C–D stretches of 2-fluoroacrylonitrile, deuterated, with 3 quanta

In 2-fluoroacrylonitrile (SMILES C=C(F)C#N), take 2 C–D bonds that share their C atom (with D in place of H), and no other motion. With Δrᵢ a bond's extension and Morse parameters a = 1.9 Å⁻¹, let xᵢ = aᵢΔrᵢ ∈ ℝ, pᵢ = −i∂/∂xᵢ and yᵢ = 1 − exp(−xᵢ). Masses, angles and B3LYP/def2-SVP force constants, rounded, give in cm⁻¹

H = 35.3(p₁² + p₂²) − 5.03p₁p₂ + 40300y₁² + 40000y₂² − 110y₁y₂.

With eigenvalues E₀ ≤ E₁ ≤ … counted by multiplicity, enclose the cluster E₆ to E₉, in which the bonds share 3 quanta. All claims are about this model, not about experiment.

Bounds, including derived ones and the highest Ritz value, are rounded outwards (lower ones down, upper ones up), and the fraction paid for each cross term is rounded up. Percentages come from the printed numbers.

Uncoupled, the Morse levels are 2385.448(v + ½) − 35.3(v + ½)² for bond 1 and 2376.552(v + ½) − 35.3(v + ½)² for bond 2. In products of those states the cluster's diagonal energies are 9095.9 for |30⟩; 9228.0 for |21⟩; 9219.1 for |12⟩; 9069.2 for |03⟩. Moving one quantum gives elements such as ⟨30|H|21⟩ = −136.4 and ⟨21|H|12⟩ = −157.6; for harmonic bonds 1 and 2 with a single quantum it would be −2.515·33.73 − 55/33.73 = −86.5, where 33.73 is the geometric mean of √(40300/35.3) and √(40000/35.3). The eigenvalues of this block are the usual local-mode estimate, and are not bounds.

To count levels, pay for each cross term out of its two squares (2|ab| ≤ a² + b²). That leaves 0.928 of the pᵢ² terms and 0.998 of the yᵢ² terms, so H is at least a sum of Morse oscillators with levels 2295.668(v + ½) − 32.7584(v + ½)² for bond 1 and 2287.108(v + ½) − 32.7584(v + ½)² for bond 2. It gives E₆ ≥ 8743.2, which is 183 too low. But it has just 10 states with at most 3 quanta, and the lowest of the others, |04⟩, proves E₁₀ ≥ 10768.2.

That is 1334 above the highest Ritz value in those 10 products, 9433.91, so Temple's inequality, with that Ritz vector's variance, gives E₉ ≥ 9408.82. For the other levels it would divide by spacings inside the cluster. Lehmann's method needs only the outer gap: if (H − λ)(H − 10768.2) is negative on a j-dimensional space, then E_(10−j) > λ. The table gives the distance between Lehmann's and Ritz's bounds before rounding (but with their floating-point margins), for three levels and for the widest in the cluster, which is also given relative to the cluster's spread of 500.

quanta in the basis | functions | E₀ | E₆ | E₉ | widest | widest/spread | time
≤ 3 | 10 | 0.0022 | 18 | 25 | 25 | 5.0% | 30 ms
≤ 5 | 21 | 2.2×10⁻⁵ | 3.0 | 0.76 | 3.0 | 0.60% | 30 ms
≤ 7 | 36 | 4.2×10⁻⁷ | 0.012 | 0.022 | 0.026 | 0.0052% | 30 ms
≤ 9 | 55 | 1.7×10⁻⁷ | 0.00060 | 0.00043 | 0.00060 | 0.00012% | 40 ms

The best enclosures are 2361.89895 ≤ E₀ ≤ 2361.89896 and the following. The last column is the Ritz state's weight on products with all quanta in one bond, uncertified.

level | enclosure | block's eigenvalue | which is | weight
E₆ | [8926.63011, 8926.63072] | 8932.46 | too high | 0.47
E₇ | [9027.24083, 9027.24138] | 9033.14 | too high | 0.86
E₈ | [9209.17076, 9209.17133] | 9215.18 | too high | 0.53
E₉ | [9426.14062, 9426.14106] | 9431.55 | too high | 0.13

The same calculation encloses the lower clusters. The lowest 2 levels of a cluster span [165.65, 165.66] with 1 quantum, [134.48, 134.49] with 2 and [100.61, 100.62] with 3. So for these C–D bonds the span provably shrinks from 1 to 3 quanta.

Gaps and ratios use the printed bounds unless stated. Intermediate decimals and uncertified values are each rounded from full precision.